Completing the square for a Hulthén potential with exponential terms

(a) A particle in three dimensions has H = −∇² + V with V = −16/(e^r − 1) + 6e^(−r) + 16e^(−2r) (ħ²/2m = 1). E₀ is its lowest energy. Bound E₀ from below by factorizing H, and from above by a trial state.
(b) As in (a), with V = −16/(e^r − 1) + 10e^(−r) + 16e^(−2r).
(c) As in (a), with V = −16/(e^r − 1) + 16e^(−r) + 16e^(−2r).

Bounds are rounded outwards (lower ones down, upper ones up). Gaps, and the percentages by which bounds miss, come from the rounded numbers as printed.

(a) The ground state has no node, so work among s states. On u = rψ, with u(0) = 0, H acts as −u″ + Vu. Put z = 1 − e^(−r) ∈ (0, 1), so that z′ = 1 − z and V = −16/z + 38 − 38z + 16z².

For real W(r), integrating ‖u′ + Wu‖² by parts gives H = A†A + U, with A = d/dr + W and U = V + W′ − W² (it is enough to treat u that vanish near r = 0). As A†A ≥ 0, E₀ ≥ inf U, and a number lies under U if the difference can be written with no negative term.

With W = a/z + b, U = −(a² + a)/z² + (−2ab + a − 16)/z + 38 − b² − 38z + 16z², and inf U is largest near a = −0.933 and b = 7.81. For W = 47/6 − 11/(12z),
  W′ = 11/(12z²) − 11/(12z) and W² = 121/(144z²) − 517/(36z) + 2209/36
  U = 11/(144z²) − 23/(9z) − 841/36 − 38z + 16z²
  z²(U + 6889/144) = 11/144 − 23z/9 + 1175z²/48 − 38z³ + 16z⁴ = (1 − z)[(z − 1/16)²(39/2 − 16z) + 1/4608 + z/48 + z²/2] ≥ 0
so E₀ ≥ −6889/144 > −47.841.

Upper bound. The mean energy of any trial state is at least E₀. The state u = z e^(−ar) has ⟨zⁿ⁺¹⟩/⟨zⁿ⟩ = (n + 3)/(2a + n + 3), and kinetic energy a(a + 1). So ⟨H⟩ = a(a + 1) − 16(a + 1) + 38 − 114/(2a + 3) + 96/((a + 2)(2a + 3)), which has a minimum near a = 7.19, and a = 7 gives E₀ ≤ 56 − 128 + 38 − 114/17 + 32/51 = −2044/51 < −40.078.

So −47.841 ≤ E₀ ≤ −40.078, a gap of 19% of the binding energy. Numerically (uncertified) E₀ ≈ −40.1337. On the same scale the lower bound misses it by 19%, and the upper by 0.14%. In the numerical state, ⟨A†A⟩ makes up 6% of E₀ + 6889/144 and ⟨U + 6889/144⟩ the other 94%.

(b) Put z = 1 − e^(−r) ∈ (0, 1), so that z′ = 1 − z and V = −16/z + 42 − 42z + 16z².

With W = a/z + b, U = −(a² + a)/z² + (−2ab + a − 16)/z + 42 − b² − 42z + 16z², and inf U is largest near a = −0.921 and b = 7.68. For W = 77/10 − 9/(10z),
  W′ = 9/(10z²) − 9/(10z) and W² = 81/(100z²) − 693/(50z) + 5929/100
  U = 9/(100z²) − 76/(25z) − 1729/100 − 42z + 16z²
  z²(U + 1156/25) = 9/100 − 76z/25 + 579z²/20 − 42z³ + 16z⁴ = (1 − z)[(z − 1/16)²(23 − 16z) + (z − 1/160)² + 3/25600] ≥ 0
so E₀ ≥ −1156/25 = −46.24.

Upper bound. The state u = z e^(−ar) has ⟨zⁿ⁺¹⟩/⟨zⁿ⟩ = (n + 3)/(2a + n + 3), and kinetic energy a(a + 1). So ⟨H⟩ = a(a + 1) − 16(a + 1) + 42 − 126/(2a + 3) + 96/((a + 2)(2a + 3)), which has a minimum near a = 7.15, and a = 7 gives E₀ ≤ 56 − 128 + 42 − 126/17 + 32/51 = −1876/51 < −36.78.

So −46.24 ≤ E₀ ≤ −36.78, a gap of 26% of the binding energy. Numerically (uncertified) E₀ ≈ −36.833. On the same scale the lower bound misses it by 26%, and the upper by 0.14%. In the numerical state, ⟨A†A⟩ makes up 6% of E₀ + 1156/25 and ⟨U + 1156/25⟩ the other 94%.

(c) Put z = 1 − e^(−r) ∈ (0, 1), so that z′ = 1 − z and V = −16/z + 48 − 48z + 16z².

With W = a/z + b, U = −(a² + a)/z² + (−2ab + a − 16)/z + 48 − b² − 48z + 16z², and inf U is largest near a = −0.903 and b = 7.48. For W = 15/2 − 9/(10z),
  W′ = 9/(10z²) − 9/(10z) and W² = 81/(100z²) − 27/(2z) + 225/4
  U = 9/(100z²) − 17/(5z) − 33/4 − 48z + 16z²
  z²(U + 1089/25) = 9/100 − 17z/5 + 3531z²/100 − 48z³ + 16z⁴ = (1 − z)[(z − 1/20)²(2511/100 − 16z) + (529/100)(z − 33/460)²] ≥ 0
so E₀ ≥ −1089/25 = −43.56.

Upper bound. The state u = z e^(−ar) has ⟨zⁿ⁺¹⟩/⟨zⁿ⟩ = (n + 3)/(2a + n + 3), and kinetic energy a(a + 1). So ⟨H⟩ = a(a + 1) − 16(a + 1) + 48 − 144/(2a + 3) + 96/((a + 2)(2a + 3)), which has a minimum near a = 7.08, and a = 7 gives E₀ ≤ 56 − 128 + 48 − 144/17 + 32/51 = −1624/51 < −31.84.

So −43.56 ≤ E₀ ≤ −31.84, a gap of 37% of the binding energy. Numerically (uncertified) E₀ ≈ −31.891. On the same scale the lower bound misses it by 37%, and the upper by 0.16%. In the numerical state, ⟨A†A⟩ makes up 4% of E₀ + 1089/25 and ⟨U + 1089/25⟩ the other 96%.